Partition function of an Ising antiferromagnet on a Möbius ladder of 7 rungs

Spins σ = ±1 on sites a to n have H = −ΣJσσ′ over 21 bonds.
J = −1: ab, ah, an, bc, bi, cd, cj, de, dk, ef, el, fg, fm, gh, gn, hi, ij, jk, kl, lm, mn
Bound ln Z at kT = 1.

Bounds are rounded outwards (lower ones down, upper ones up), and the gaps between them come from the printed numbers.

As a trial state, keep only the tree an, bi, cj, dk, el, fm, gh, gn, ij, jk, kl, lm, mn. Correlations multiply along it, with t = tanh(1) = 0.7616, so the other bonds' J⟨σσ⟩ are: ab via nmlkji, t⁷; ah via ng, t³; bc via ij, t³; cd via jk, t³; de via kl, t³; ef via lm, t³; fg via mn, t³; hi via gnmlkj, t⁷. Gibbs–Bogoliubov adds (6t³ + 2t⁷)/T to 14 ln 2 + 13 ln cosh(1), so ln Z ≥ 18.290. Retuning the tree's correlations gives 21.712, with gn moving most, to −0.999.

If a random tree contains each bond with probability ρ, then H is the mean of tree models with couplings J/ρ, and convexity bounds ln Z from above. With the two trees
ah, bc, bi, cd, cj, de, ef, el, gh, gn, hi, kl, mn
ab, ah, an, bi, cj, de, dk, fg, fm, ij, jk, lm, mn
equally likely, ln Z ≤ 14 ln 2 + 8 ln cosh(2) + 5 ln cosh(1) ≤ 22.473. Over all 35,301 spanning trees, ρ is the effective resistance: 71/123 on ah, bi, cj, dk, el, fm, gn; 551/861 on ab, an, bc, cd, de, ef, fg, gh, hi, ij, jk, kl, lm, mn. That gives 22.203.

Any n sites can hold Σρ ≤ n − 1, and within that limit the best ρ evens out |J|/ρ. The densest part is the whole graph, with Σ|J| = 21 for 13 tree bonds. So ln Z ≤ 14 ln 2 + 13 ln cosh(21/13) ≤ 22.198, whatever the signs.

Splitting Z by the relative signs of some spins merges them into one, which feels the sum of their fields. Each line bounds one branch's ln Z with its own best ρ, after any constant ΣJσσ′/T among the merged spins.
a = g: field −b − f − 2h − 2n; 13 ln 2 + 2 ln cosh(2) + 10 ln cosh(17/10) ≤ 22.058
a = −g: field −b + f; 13 ln 2 + 10 ln cosh(3/2) + 2 ln cosh(1) ≤ 18.433
a = g = i: field −2b − f − 3h − j − 2n; 12 ln 2 + ln cosh(3) + 2 ln cosh(2) + 8 ln cosh(7/4) ≤ 21.970
a = g = −i: field −f − h + j − 2n; 12 ln 2 + ln cosh(2) + 8 ln cosh(13/8) + 2 ln cosh(1) ≤ 18.270
a = −g = i: field −2b + f − h − j; 12 ln 2 + ln cosh(2) + 8 ln cosh(13/8) + 2 ln cosh(1) ≤ 18.270
a = −g = −i: field f + h + j; 12 ln 2 + 8 ln cosh(3/2) + 3 ln cosh(1) ≤ 16.463
a = g = i = c: field −3b − d − f − 3h − 2j − 2n; 11 ln 2 + 2 ln cosh(3) + 2 ln cosh(2) + 6 ln cosh(11/6) ≤ 21.886
a = g = i = −c: field −b + d − f − 3h − 2n; 11 ln 2 + ln cosh(3) + ln cosh(2) + 6 ln cosh(5/3) + 2 ln cosh(1) ≤ 18.178
a = g = −i = c: field −b − d − f − h − 2n; 11 ln 2 + ln cosh(2) + 6 ln cosh(5/3) + 3 ln cosh(1) ≤ 16.303
a = g = −i = −c: field b + d − f − h + 2j − 2n; 11 ln 2 + 2 ln cosh(2) + 6 ln cosh(11/6) + 2 ln cosh(1) ≤ 18.135
a = −g = i = c: field −3b − d + f − h − 2j; 11 ln 2 + ln cosh(3) + ln cosh(2) + 6 ln cosh(5/3) + 2 ln cosh(1) ≤ 18.178
a = −g = i = −c: field −b + d + f − h; 11 ln 2 + 6 ln cosh(3/2) + 4 ln cosh(1) ≤ 14.493
a = −g = −i = c: field −b − d + f + h; 11 ln 2 + 6 ln cosh(3/2) + 4 ln cosh(1) ≤ 14.493
a = −g = −i = −c: field b + d + f + h + 2j; 11 ln 2 + ln cosh(2) + 6 ln cosh(5/3) + 3 ln cosh(1) ≤ 16.303
The table sums Z over these branches and those of further splits, giving each its own retuned tree for the lower bound. The spins are picked greedily for the upper bound, in an untimed search. Gaps are relative to ln Z − 14 ln 2, which by enumeration is 12.040.
spins merged | ln Z ≥ | ln Z ≤ | gap | time
ag | 21.730 | 22.085 | 2.9% | 0.2 s
agi | 21.734 | 22.023 | 2.4% | 0.2 s
agic | 21.736 | 21.965 | 1.9% | 0.4 s
agice | 21.740 | 21.849 | 0.91% | 0.6 s
agicek | 21.742 | 21.785 | 0.36% | 0.6 s
agicekm | 21.743 | 21.744 | 0.0083% | 0.2 s

Of seven rings of 4 bonds, none is frustrated. Enumeration gives the levels −21 (×2), −15 (×28), −13 (×70), −11 (×168), … and ln Z = 21.744. Bethe's choice ρ = 1 gives 18.813, which the bounds already show to be too low. At other temperatures, without branching, ln Z is bounded as follows.
T | tree ≥ | exact | reweighted ≤
4 | 10.13 | 10.38 | 10.74
2 | 11.88 | 12.64 | 13.56
1/2 | 42.69 | 42.69 | 42.72
1/4 | 84.69 | 84.69 | 84.70